Quantum Max Cut on a graph with 7 vertices and 9 edges

On 7 qubits, hᵢⱼ = (1 − SWAPᵢⱼ)/2 projects on a singlet. Bound the top eigenvalue λ of Σ hᵢⱼ over the 9 edges 1–2, 1–3, 2–3, 3–4, 3–6, 4–5, 5–6, 5–7, 6–7.

Bounds are rounded outwards (lower ones down, upper ones up). Percentages come from the printed bounds, and the share of λ that the matching achieves is rounded down.

Any state's score bounds λ from below. A maximum cut, {1,2,4,6,7} | {3,5}, misses 1–2, 6–7, and scores 7/2 as a product state. Singlets on the matching 1–3, 4–5, 6–7 leave 1/4 on the other edges, and score 3 + 6/4 = 4.5.

From above, a star of d edges has Σh ≤ (d+1)/2, so the positive parts of 2⟨h⟩ − 1 form a fractional matching. Its dual, yᵢ + yⱼ ≥ 1 with y = 1/2 on every vertex, gives λ ≤ (9 + 3.5)/2 = 6.25.

Squares of Hermitian operators are nonnegative, and expand by h² = h and {hᵢⱼ, hᵢₖ} = (hᵢⱼ + hᵢₖ − hⱼₖ)/2.
  (4 − 2h₃₄ − 3h₃₆)² = 16 − 9h₃₄ − 12h₃₆ − 3h₄₆, weight 7
  (4 − 2h₃₄ − 3h₄₅)² = 16 − 9h₃₄ − 12h₄₅ − 3h₃₅, weight 7
  (4 − 3h₄₅ − h₅₆ − 2h₅₇)² = 16 − 10.5h₄₅ − 4.5h₅₆ − 8h₅₇ − 1.5h₄₆ − 3h₄₇ − h₆₇, weight 4
  (4 − 3h₃₆ − h₅₆ − 2h₆₇)² = 16 − 10.5h₃₆ − 4.5h₅₆ − 8h₆₇ − 1.5h₃₅ − 3h₃₇ − h₅₇, weight 4
  (3 − 2(h₁₂ + h₁₃ + h₂₃))² = 9 − 6(h₁₂ + h₁₃ + h₂₃), weight 21
  (3 − 2(h₅₆ + h₅₇ + h₆₇))² = 9 − 6(h₅₆ + h₅₇ + h₆₇), weight 15
The weighted sum is ≥ 0, with constant 7×16 + 7×16 + 4×16 + 4×16 + 21×9 + 15×9 = 676. Dropping non-edges, each coefficient of −h should reach 126:
  1–2: 21×6 = 126
  1–3, 2–3: 21×6 = 126
  3–4: 2×7×9 = 126
  3–6: 7×12 + 4×10.5 = 126
  4–5: 7×12 + 4×10.5 = 126
  5–6: 2×4×4.5 + 15×6 = 126
  5–7: 4×8 + 4×1 + 15×6 = 126
  6–7: 4×1 + 4×8 + 15×6 = 126
So λ ≤ 676/126 < 5.3651.

Diagonalization certifies 5.08870 ≤ λ ≤ 5.08871. Measured from the lower end, the stars are 23% off and these squares 5.4%. At level k of a hierarchy, a semidefinite program finds the best sum of squares of degree-k polynomials in Paulis or swaps:
  Pauli level 1 (16 moments): λ ≤ 6.6533, 31% off
  swap level 1 (81 moments): λ ≤ 5.1141, 0.50% off
  Pauli level 2 (81 moments): λ ≤ 5.0955, 0.13% off
  swap level 2 (141 moments, 0.6 s): λ ≤ 5.08871, <0.001% off

Uncertified ⟨h⟩ at swap level 1 (in brackets, the top eigenstate), for one edge of each symmetry class: 0.96 (1.00) on 1–2, 0.27 (0.25) on 1–3, 0.65 (0.64) on 3–4, 0.79 (0.79) on 3–6, 0.79 (0.79) on 4–5, 0.59 (0.64) on 5–6, 0.39 (0.36) on 5–7, 0.39 (0.36) on 6–7. The relaxation puts 4.064 on the 10 pairs within {3…7}, where a total spin ≥ 1/2 allows (5 − 1)(5 + 3)/8 = 4. That constraint alone gives 5.0899, closing 95% of the gap. Summed before rounding, the relaxation puts 3.614 on 3–4, 3–6, 4–5, 5–6, 5–7, 6–7, whose top eigenvalue is ≈ 3.589. That constraint alone gives 5.08871, closing over 99% of the gap.

Total spin 7/2 scores 0. For each lower total spin S, the top eigenvalue, and its bound from swap level 1 with ⟨hS²⟩ = S(S+1)⟨h⟩ imposed:
  S = 5/2, irrep [6,1], dimension 7 − 1 = 6: 2.721; bound 2.722
  S = 3/2, irrep [5,2], dimension 21 − 7 = 14: 4.475; bound 4.500
  S = 1/2, irrep [4,3], dimension 35 − 21 = 14: x/2 ≈ 5.089, where x³ − 23x² + 170x − 402 = 0; bound 5.108
Only S = 1/2 has a bound reaching λ.

By the printed squares alone, the matching achieves 4.5/5.3651 ≥ 83.8% of λ.